The saturation field of the spin-(1, 5/2) Heisenberg chain with single-ion anisotropy

Each cell n ∈ ℤ has spins aₙ and bₙ of lengths 1 and 5/2 (ħ = 1), and

H = H₀ − h Sᶻ_total, with H₀ = Σₙ [aₙ·bₙ + bₙ·aₙ₊₁ − (aᶻₙ)² − (bᶻₙ)²].

Bracket h_sat, the least h at which the polarized state is a ground state.

Bounds and percentage ranges are rounded outwards (lower ends down, upper ends up), but values after ≈ are rounded to the nearest. Excesses come from the printed numbers.

The polarized state has ⟨H₀⟩ = 2 × 5/2 − 1 − 25/4 = −2.25 per cell. A magnon (one spin lowered by a step) of momentum k costs an eigenvalue of h + T, where the Hermitian matrix T has

T_aa = −4, T_bb = 2, T_ab = 0.5√10 (1 + e^(−ik)).

With u = cos k, det(h + T) = h² − 2h − 5u − 13. This is h² − 2h − 18 at k = 0 and (h − 4)(h + 2) at k = π. Over all k, the largest root in h occurs at k = 0. Below it a magnon lowers the energy, so h_sat ≥ h₁ = 1 + √19 ≈ 5.35890.

For each spin let ν = s − Sᶻ and β = S⁺/√(2s). Then, summing the quadratic form over sites, H = const + β†(h + T)β + V, with

V = Σₙ [ν(aₙ)ν(bₙ) + ν(bₙ)ν(aₙ₊₁) + (h − 6) ν(aₙ)(ν(aₙ) − 1)/2 + (h − 3) ν(bₙ)(ν(bₙ) − 1)/5].

Magnons attract through ν(aₙ)(ν(aₙ) − 1), so h₁ might not suffice.

N magnons that change H₀ by E prove h_sat ≥ −E/N. A site named twice is lowered twice. On Bloch sums of the magnon pairs a₁a₁, a₁b₁, a₁a₂ and b₁a₂ with momentum 0, H₀ changes by [[−10, 0.5√10, 0, 0.5√10], [0.5√10, −1, 0.5√10, 0], [0, 0.5√10, −8, 0.5√10], [0.5√10, 0, 0.5√10, −1]], with lowest level at most −10.6448, so h_sat ≥ 5.3224, not yet above h₁. Each row below limits the span from the first magnon to the last, in sites ordered a₁, b₁, a₂, …, which cramps the larger N.

N | greatest span | states | momentum | mean span | h_sat ≥ | above h₁?
2 | 48 | 98 | 0 | 1.1 | 5.4269 | yes
3 | 24 | 649 | 0 | 9.6 | 5.4040 | yes
4 | 12 | 885 | 0 | 7.0 | 5.4087 | yes
5 | 8 | 873 | 0 | 6.0 | 5.3101 | no
6 | 6 | 674 | 0 | 4.2 | 5.2650 | no

The two magnons favour a₁a₁ (61%), a₁a₂ (14%) and a₁a₃ (5.4%), with the rest spread over other configurations.

From above, H is the sum of the translates of

K = a₁·b₁ + b₁·a₂ − (1/2) [(aᶻ₁)² + (aᶻ₂)²] − (bᶻ₁)² − h[(1/2) (aᶻ₁ + aᶻ₂) + bᶻ₁],

whose polarized state lies below all its states with 1, 2, 3 and 4 magnons beyond h ≈ 5.359, 5.479, 5.208 and 5.241 respectively (no larger number needs more than the highest of these), so h_sat ≤ 5.479. Longer runs of sites, and added terms that cancel between translates, give these upper bounds:

best cluster tried of each length | equal shares | best terms added | excess over 5.4269 | time
a₁b₁a₂ | 5.479 | 5.479 | 0.96% | 0.09 s
a₁…b₂ | 8.057 | 5.475 | 0.89% | 0.2 s
a₁…a₃ | 7.855 | 5.459 | 0.59% | 0.9 s

So 5.4269 ≤ h_sat ≤ 5.459, which exceeds h₁ by 1.2 to 1.9%. The lower bound comes from the row with N = 2 and greatest span 48, and the upper from the row a₁…a₃, by separate certificates that are not printed.

With coupling g on (aᶻₙ)² + (bᶻₙ)², and 2, 3 and 4 magnons kept within spans of only 32, 16 and 10 sites, which can understate or hide their binding:

g | h₁ | reached at | from 2 to 4 magnons | best upper bound on a₁…a₃
−0.25 | (23 + √865)/8 ≈ 6.5514 | k = 0 | not needed | 6.5514
−0.5 | (9 + √241)/4 ≈ 6.1310 | k = 0 | not needed | 6.1311
−1.5 | (−1 + √385)/4 ≈ 4.6554 | k = 0 | 5.2649 (N = 2) | 5.2770
−2 | 4 | k = 0 | 5.2010 (N = 2) | 5.2053
−3 | −4 + √46 ≈ 2.7823 | k = 0 | 5.1394 (N = 2) | 5.1404